Moment bounds for a ligand-bridged pair of spin-1 ions, with a hole

The cluster has five orbitals and five electrons, with model parameters in eV:
- ions A and B: orbitals d₁ and d₂ at ε = −6.4; U = 5, J = 0.8
- ligand L: orbital p at ε = 0; no interaction
Each atom has Σ εᵢnᵢ + U Σ nᵢ↑nᵢ↓, plus Kanamori's (U − 5J/2)nᵢnⱼ − 2J Sᵢ·Sⱼ + J(c†ᵢ↑c†ᵢ↓cⱼ↓cⱼ↑ + h.c.) for each pair of its orbitals. The hopping −t Σσ (c†ᵢσ cⱼσ + h.c.) has t = 1.5 for A(d₁)–L(p) and B(d₁)–L(p).

E(S) is this finite model's lowest energy with total spin S, measured from −20.4 eV, the rounded minimum without hopping. Do high-degree operators on single atoms or bilinears between atoms give the better lower bound?

Bounds are rounded outwards (lower ones down, upper ones up, after a tiny safety margin that can shift even round values). Gaps and percentages come from the printed numbers, and those marked ≤ are rounded up.

Writing n(s) for n electrons with spin s, the interacting atoms have these lowest energies at and near their fillings:
- A and B: 1(1/2) at −6.4; 2(0) at −8.6; 2(1) at −10.2; 3(1/2) at −8.2

Without hopping, a lowest state has 2(1) on A, 1(1/2) on L and 2(1) on B, at −10.2 − 10.2. With it, numerical eigenvectors give E(1/2) ≤ −2.35887, E(3/2) ≤ −2.61588 and E(5/2) ≤ 0.0001. For certified lower bounds we minimize ⟨H⟩ over symmetric moments that make ⟨X†Y⟩ positive semidefinite for X and Y in one list for the whole cluster, in a state annihilated by Σnᵢ − 5, by the total Sᶻ − S and S⁺, and by operators that lead to an impossible sector. The list always has 1, c, c† and the bilinears within each atom.

One route adds the bilinears between atoms, which gives the D, Q and G conditions. The other makes each interacting atom's density matrix positive, and adds the spin-½ parts of its cubic operators c†cc and quintic ones c†c†ccc, with adjoints, in which just one orbital, a hopping one, appears an odd number of times. For example, with A's orbitals numbered in order, the commutator of c₁↑ with that atom's energy is −6.4c₁↑ + 5n₁↓c₁↑ + 2.6n₂↑c₁↑ + 3.4n₂↓c₁↑ − 0.8S⁻₂c₁↓ + 0.8c†₁↓c₂↓c₂↑. Spin dressing adds Sᶻc↑ + S⁻c↓, with an ion's spin and another atom's hopping electron.

constraints | moments for each S | seconds | E(1/2) ≥ | E(3/2) ≥ | gap/|E(3/2)|
atomic density matrices | 52, 52 | 0.2 | −4.243 | −3.924 | 50%
those + cubic | 88, 88 | 0.4 | −2.862 | −2.748 | 5.1%
those + cubic + quintic | 156, 156 | 0.5 | −2.862 | −2.744 | 4.9%
DQG | 91, 91 | 0.3 | −2.4337 | −2.61589 | ≤0.01%
DQG + atomic density matrices | 96, 96 | 0.3 | −2.4333 | −2.61589 | ≤0.01%
both routes | 184, 184 | 0.5 | −2.4192 | −2.61589 | ≤0.01%
both + spin dressing | 229, 229 | 0.6 | −2.4115 | −2.61589 | ≤0.01%

For the quartet, which hopping takes down to −2.62 eV, DQG ends within 0.01 meV, while the atomic route leaves 128.12 meV. The trial states put the doublet 257.01 meV above the quartet, and the table proves at least 204.38 meV. These are some uncertified optimal moments for S = 3/2, each rounded on its own, where a hop is Σσ (c†c + h.c.).

mean of | first row | with cubic | DQG | last row | trial state, symmetrized
electrons in A(d₁) | 1.000 | 1.036 | 1.057 | 1.057 | 1.057
electrons in A(d₂) | 1.000 | 1.000 | 1.000 | 1.000 | 1.000
electrons in L(p) | 1.000 | 0.928 | 0.886 | 0.886 | 0.886
spin squared on A | 1.843 | 1.734 | 1.704 | 1.704 | 1.704
hop A(d₁)–L(p) | 1.391 | 1.240 | 1.251 | 1.251 | 1.251
spin product of A and B | 0.487 | 0.569 | 0.760 | 0.760 | 0.760

Scaling every hopping changes the comparison as follows.

S | factor | E(S) ≤ | with cubic | gap | DQG | gap
1/2 | 0.25 | −0.2063 | −0.3062 | 48% | −0.2406 | 17%
1/2 | 0.5 | −0.7494 | −1.021 | 36% | −0.8234 | 9.9%
1/2 | 2 | −6.2409 | −6.927 | 11% | −6.2806 | 0.64%
1/2 | 4 | −14.5187 | −15.313 | 5.5% | −14.5365 | 0.12%
3/2 | 0.25 | −0.25344 | −0.3052 | 20% | −0.25345 | ≤0.01%
3/2 | 0.5 | −0.88533 | −1.007 | 14% | −0.88534 | ≤0.01%
3/2 | 2 | −6.57937 | −6.6621 | 1.3% | −6.57938 | ≤0.01%
3/2 | 4 | −14.89343 | −14.9323 | 0.26% | −14.89344 | ≤0.01%